Building the Kantorovich potential of three electrons on 6 sites of a Lieb lattice

A finite lattice model has three electrons, at most one per site. The sites are A (0,0), B (1,0), C (1,2), D (2,2), E (0,3), F (0,4). The softened Coulomb pair energy 200/√(r² + 1) is rounded to w = 141, 115, 89, 82, 67, 63, 60, 49, 47 at squared distances r² = 1, 2, 4, 5, 8, 9, 10, 16, 17. The mean occupations are ρ = A 0.4, B 0.4, C 0.7, D 0.6, E 0.6, F 0.3. A plan is a mixture of configurations (lists of occupied sites) with these means, and V is the least mean repulsion of any plan. No quantum state with these occupations has less.

The pair energies are
    B  C   D   E   F
A 141 82  67  63  49
B     89  82  60  47
C        141 115  82
D             82  67
E                141

Given any potential u on the sites, call a configuration's repulsion minus its sum of u its net energy. If c is the lowest of the 20 net energies, averaging gives V ≥ c + Σ u_i ρ_i. Start from the Fermi–Amaldi potential, 2/3 of Σ_{j≠i} w_ij ρ_j, rounded: u = A 138, B 145, C 164, D 152, E 147, F 147. The lowest is ADF, with c = 183 − 138 − 152 − 147 = −254, so V ≥ −254 + 451.5 = 197.5.

If every lowest configuration has at most k electrons in a set S, but ρ(S) > k, raising u on S by δ gains δ(ρ(S) − k), until a fuller configuration ties. Each step scans many sets for an S with a large gain. It lists the configurations that are lowest, then one that ties with them soonest and its present net energy.
1. S = CDE has ρ = 1.9 but gets 1 from ADF. ADE has 2 there, at 212 − 138 − 152 − 147 = −225, so δ = 29. Now u = (138, 145, 193, 181, 176, 147), c = −283, V ≥ 223.6.
2. S = CD has ρ = 1.3 but gets 1 from ADE, ADF. CDF has 2 there, at 290 − 193 − 181 − 147 = −231, so δ = 52. Now u = (138, 145, 245, 233, 176, 147), c = −335, V ≥ 239.2.
3. S = ABCEF has ρ = 2.4 but gets 2 from ADE, ADF, CDF. BCF has 3 there, at 218 − 145 − 245 − 147 = −319, so δ = 16. Now u = (154, 161, 261, 233, 192, 163), c = −367, V ≥ 245.6.
4. S = CE has ρ = 1.3 but gets at most 1 from ADE, ADF, BCF, CDF. BCE has 2 there, at 264 − 161 − 261 − 192 = −350, so δ = 17. Now u = (154, 161, 278, 233, 209, 163), c = −384, V ≥ 250.7.
5. S = ABCD has ρ = 2.1 but gets 2 from ADE, BCE, BCF, CDF. ACD has 3 there, at 290 − 154 − 278 − 233 = −375, so δ = 9. Now u = (163, 170, 287, 242, 209, 163), c = −402, V ≥ 251.6.

The lowest configurations can now be mixed into ρ, and such a plan attains the bound:
probability | configuration | repulsion | sum of u
0.3 | ADE | 67 + 63 + 82 = 212 | 614
0.3 | BCE | 89 + 60 + 115 = 264 | 666
0.2 | CDF | 141 + 82 + 67 = 290 | 692
0.1 | ACD | 82 + 67 + 141 = 290 | 692
0.1 | BCF | 89 + 47 + 82 = 218 | 620
Hence V = 0.3·212 + 0.3·264 + 0.2·290 + 0.1·290 + 0.1·218 = 251.6, which is 87.34 below the mean field, Σ_{i<j} w_ij ρ_i ρ_j = 338.94. Relative to that 87.34, the gap was 62% initially, 32% after step 1, 6.9% after step 3 and 1.0% after step 4.

Other starting points would have given:
trial potential | u, rounded | lowest | V ≥ | gap
zero | 0, 0, 0, 0, 0, 0 | ADF | 183 | 79%
the Hartree potential Σ_{j≠i} w_ij ρ_j | 207, 218, 247, 228, 221, 221 | ADF | 205.6 | 53%
the potential of ρ less the one unit of charge nearest the site (its own first) | 134, 144, 204, 171, 167, 128 | ADE | 235.2 | 19%